Barta's bound for the Heisenberg model on a 16-site fragment of the square lattice

For 16 spins 1/2, H = Σ Sᵢ·Sⱼ over 22 bonds: 1–2, 1–3, 2–4, 3–4, 3–6, 4–5, 4–7, 5–8, 6–7, 6–10, 7–8, 7–11, 9–10, 9–12, 10–11, 10–13, 11–14, 12–13, 13–14, 13–15, 14–16, 15–16. Bound the lowest energy E with total Sᶻ = 0, and the step from E to the lowest energy with Sᶻ = 1.

Bounds are rounded outwards (lower ones down, upper ones up) unless marked “about”. Errors and the step's range come from the printed bounds.

Rotating the sublattice {1,4,6,8,9,11,13,16} by π about z (Marshall) makes every exchange element −1/2, so E ≥ min Hψ/ψ for any ψ > 0 on the 12,870 configurations with 8 spins down. By Lieb–Mattis the ground state has spin (8 − 8)/2 = 0, so E is its energy. If a counts antiparallel bonds, ψ = 1 has Hψ/ψ = 5.5 − a. As a is at most 22 and averages 22×2×8×8/(16×15) = 176/15, −16.5 ≤ E ≤ −6.233.

Take ψ = tᵃ with t = 1.3. Exchanging an antiparallel bond's spins adds −½t^(the change in a) to the diagonal energy. The worst configuration at each a:
a | configurations | down spins of the worst | Hψ/ψ
22 | 2 | {2,3,5,7,10,12,14,15} | −5.5 − ½(4t⁻² + 2t⁻³ + 8t⁻⁴ + 6t⁻⁵ + 2t⁻⁶) ≥ −9.555
20 | 10 | {1,4,6,8,10,12,14,15} | −4.5 − ½(2t⁻¹ + 8t⁻² + 2t⁻³ + 6t⁻⁴ + 2t⁻⁵) ≥ −9.411
19 | 12 | {1,4,6,8,9,11,14,15} | −4 − ½(t + 2 + 2t⁻¹ + 4t⁻² + 3t⁻³ + 4t⁻⁴ + 2t⁻⁵ + t⁻⁶) ≥ −9.359
18 | 86 | {2,3,4,8,10,12,14,15} | −3.5 − ½(t² + 4 + t⁻¹ + 4t⁻² + 3t⁻³ + 3t⁻⁴ + t⁻⁵ + t⁻⁶) ≥ −9.360
17 | 128 | {2,3,5,6,10,12,14,15} | −3 − ½(t⁵ + 1 + 3t⁻¹ + 7t⁻² + t⁻³ + 3t⁻⁴ + t⁻⁵) ≥ −9.469
16 | 398 | {2,3,4,5,10,12,14,15} | −2.5 − ½(t⁶ + t² + 2 + t⁻¹ + 3t⁻² + 3t⁻³ + 3t⁻⁴ + t⁻⁵ + t⁻⁶) ≥ −9.477
15 | 664 | {1,5,6,7,11,12,14,15} | −2 − ½(t³ + t² + t + 5 + 3t⁻¹ + 4t⁻²) ≥ −9.431
14 | 1340 | {1,4,7,8,11,12,14,15} | −1.5 − ½(2t⁵ + 2 + 4t⁻¹ + 6t⁻²) ≥ −9.527
13 | 1880 | {1,6,7,8,11,12,14,15} | −1 − ½(t⁶ + t³ + t² + t + 3 + 3t⁻¹ + 3t⁻²) ≥ −9.549
12 | 2260 | {2,3,4,5,9,10,13,14} | −0.5 − ½(t⁶ + 2t² + 3t + 5 + t⁻¹) ≥ −9.439
11 | 2468 | {2,3,4,5,9,10,13,15} | −½(t⁶ + 2t³ + 2t² + t + 4 + t⁻¹) ≥ −9.336
10 | 1784 | {2,3,4,5,12,13,14,15} | 0.5 − ½(2t⁶ + 4t² + 2 + 2t⁻¹) ≥ −9.477
9 | 960 | {1,6,7,8,10,11,13,14} | 1 − ½(t⁶ + t⁴ + t³ + 4t² + 1 + t⁻¹) ≥ −8.205
8 | 552 | {1,2,6…11} | 1.5 − ½(t⁶ + 2t⁴ + 4t² + t) ≥ −7.800
7 | 200 | {1,3,6…11} | 2 − ½(t⁶ + 2t⁴ + t³ + 3t²) ≥ −6.904
6 | 98 | {1,3,6,9,10,12,13,15} | 2.5 − ½(4t⁵ + 2t²) ≥ −6.616
5 | 24 | {1,2,3,4,6,7,10,11} | 3 − ½(4t⁴ + t²) ≥ −3.558
4 | 2 | {1…5,7,8,11} | 3.5 − ½(2t³ + 2t²) ≥ −0.387
2 | 2 | {1…8} | 4.5 − ½(2t⁵) ≥ 0.787
So E ≥ −9.555. Raising t worsens the row a = 13, and lowering it a = 22. Numerically, those values of a hold 6.5% and 8.8% of the true state's weight.

For comparison, H is the sum of the stars of 2, 3 and 4 bonds around {1,4,6,8,9,11,13,16}, with the minima −(2 + 2)/4, −(3 + 2)/4 and −(4 + 2)/4, so E ≥ −4×1 − 2×1.25 − 2×1.5 = −9.5.

The eigenvector certifies −8.72702 ≤ E ≤ −8.72701. Barta's and Rayleigh's bounds, each optimized, with parameters counted after symmetry and errors relative to that upper end:
  tᵃ (1 parameter): −9.552 (9.5%) and −8.178 (6.3%)
  a factor per bond (11 parameters, 0.1 s): −9.394 (7.6%) and −8.402 (3.7%)
  + pairs at distance 2 (27 parameters, 0.6 s): −9.119 (4.5%) and −8.608 (1.4%)
  + all pairs (56 parameters, 3 s): −8.976 (2.9%) and −8.712 (0.17%)
Rayleigh's best t is about 1.444, and at its unrounded value Barta's bound is about −14.4.

With 7 spins down, such functions give [−8.611, −8.175]. So by them alone the singlet–triplet gap lies between −8.611 + 8.712 = 0.101 and −8.175 + 8.976 = 0.801. That sector's eigenvector certifies [−8.21117, −8.21116], and the two eigenvectors narrow the difference to [0.51584, 0.51586].